Sums of squares for the gap of a qutrit chain with a matrix-product ground state

On an infinite chain with the states |0⟩, |1⟩, |2⟩, Ω has amplitudes ⋯A(s₁)A(s₂)⋯, where
A(0) = [[1,1], [1,1]]
A(1) = [[1,0], [1,−1]]
A(2) = [[0,1], [0,−1]]
In H = Σhᵢ, each h projects 2 adjacent sites on the kernel of their density matrix in Ω. Bound the bulk gap Δ.

All bounds are rounded outwards (lower ones down, upper ones up). The percentage width comes from the printed bounds, as does the percentage after “at least”, which is rounded down.

The entries of A(s₁)A(s₂) give the 2-site states that occur in Ω:
(1,1): 2|00⟩ + 2|01⟩ + |10⟩ + |11⟩ + |20⟩ + |21⟩
(1,2): 2|00⟩ − |01⟩ + |10⟩ + |12⟩ + |20⟩ − |21⟩ − |22⟩
(2,1): 2|00⟩ + 2|01⟩ − |20⟩ − |21⟩
(2,2): 2|00⟩ − |01⟩ + |11⟩ + 2|12⟩ − |20⟩ + |21⟩ + |22⟩
They span 4 of 9 dimensions. Products of length 2 span all 2×2 matrices and 3 sites have exactly 4 zero-energy states. So on any longer stretch those differ only by their end indices, and Ω is the infinite chain's only one. The range of h, split into the parts P that it does not mix, is the orthogonal complement, spanned by these vectors:
P₁: |02⟩
P₂: |10⟩ − |11⟩ + |22⟩; |10⟩ − |11⟩ − |20⟩ + |21⟩ − |22⟩; |00⟩ − |01⟩ − 2|12⟩ + |22⟩; |00⟩ − 2|10⟩ − 2|11⟩ + |20⟩ + |21⟩

The transfer map E(X) = ΣA(s)XA(s)ᵀ is [[2,1,1,2], [2,0,1,0], [2,1,0,0], [2,0,0,3]] on X₁₁,X₁₂,X₂₁,X₂₂. From (x + 1)²(x − 2)(x − 5) = 0 its top eigenvalue is λ = 5, with left eigenvector L = [[4,1], [1,4]] and right R = [[2,1], [1,2]]. The next in modulus is 2, so the correlation length is 1.09.

One site has density matrix [[20,5,0], [5,6,2], [0,2,4]]/30. A single mode Σₓe^(ikx)(Oₓ − ⟨O⟩)Ω is orthogonal to Ω, so Δ is at most its energy f/S, where f and S are the Fourier sums over all x of ⟨O₀†HOₓ⟩ and of the connected Cₓ = ⟨O₀†Oₓ⟩:
O | ⟨O⟩ | C₀, C₁, C₂ | f | k | S | Δ ≤
|0⟩⟨0| | 2/3 | 2/9, 4/45, 2/225 | 1553/7155 + (1093/7155) cos k | 0 | 4/9 | 441/530
|0⟩⟨1| | 1/6 | 31/180, 1/180, 23/900 | 394/2385 − (13/2385) cos k | 0 | 23/90 | 0.626
|0⟩⟨2| | 0 | 2/15, 0, 0 | 191/1431 + (41/7155) cos k | π | 2/15 | 457/477
|1⟩⟨0| | 1/6 | 23/36, 1/180, 23/900 | 0.629 + (118/7155) cos k | 0 | 13/18 | 0.894
|1⟩⟨1| | 1/5 | 4/25, 0, 0 | 2116/11925 + (48/1325) cos k | π | 4/25 | 421/477
|1⟩⟨2| | 1/15 | 29/225, 1/450, 1/450 | 6677/35775 + (64/35775) cos k | 0 | 7/50 | 214/159
|2⟩⟨0| | 0 | 2/3, 0, 0 | 0.799 + (202/7155) cos k | π | 2/3 | 1.16
|2⟩⟨1| | 1/15 | 44/225, 1/450, 1/450 | 0.2666 − (1/225) cos k | 0 | 31/150 | 1.27
|2⟩⟨2| | 2/15 | 26/225, 2/225, 2/225 | 3968/35775 + (64/35775) cos k | 0 | 4/25 | 112/159
Optimizing a plane wave of one tensor B that replaces the A's on 1, 2, 3, 4, 5 sites (8, 24, 72, 216, 648 parameters, 2 s) gives Δ ≤ 0.1968, 0.1950, 0.1946, 0.1945, 0.1944 at k = 0.

Lower bounds. Let εₘ be the least nonzero level of m consecutive terms with open ends. Terms more than 1 apart commute, so their products are ≥ 0, and ‖h‖ ≤ 1. Squaring the block and adding its translates, as Knabe did, then gives Δ ≥ (mεₘ − 1)/(m − 1), which no length below makes positive. More flexibly, a semidefinite program makes Σᵢⱼhᵢhⱼ/(m − |i − j|) − γΣhᵢ/m + Y⊗1 − 1⊗Y ≥ 0 on the block, where Y acts on the excited states of m − 1 terms, within each class of strings that they connect. Over all translates Y cancels and only distant products are missing, so H² ≥ γH and Δ ≥ γ.
m | largest matrix | εₘ ≥ | unknowns in Y | γ | seconds
2 | 27 | 0.1865 | 11 | 0.153 | 0.02
3 | 81 | 0.1902 | 276 | 0.181 | 0.1
4 | 243 | 0.1836 | 3003 | 0.1900 | 11

What mattered at m = 3. Each version of that inequality is limited by a worst block state (uncertified), whose products at distance 0, 1, … add up to about the best γ, in units of its energy. With Y = 0 it has 40, 50, 10% of its energy on successive terms, whereas Y forces equal shares.
version | % of its energy in the leading parts of h | products by distance | γ
Y = 0 | P₂: 90, P₁: 10 | 1.000, −1.215, 0.0001 | none
no products beyond distance 1 | P₂: 71, P₁: 29 | 1.000, −0.832 | 0.168
full | P₂: 71, P₁: 29 | 1.000, −0.824, 0.006 | 0.181
The best trial state puts 29, 71% of its energy in P₁, P₂.

So 0.1900 ≤ Δ ≤ 0.1944, a width of 2.3% of the upper bound. The level ε₄ ≤ 0.1837, with 32, 43, 18, 7% of its energy on successive terms, lies at least 3.3% below Δ: the ends put it inside the bulk gap. A ring of 9 sites has gap 0.194 (uncertified).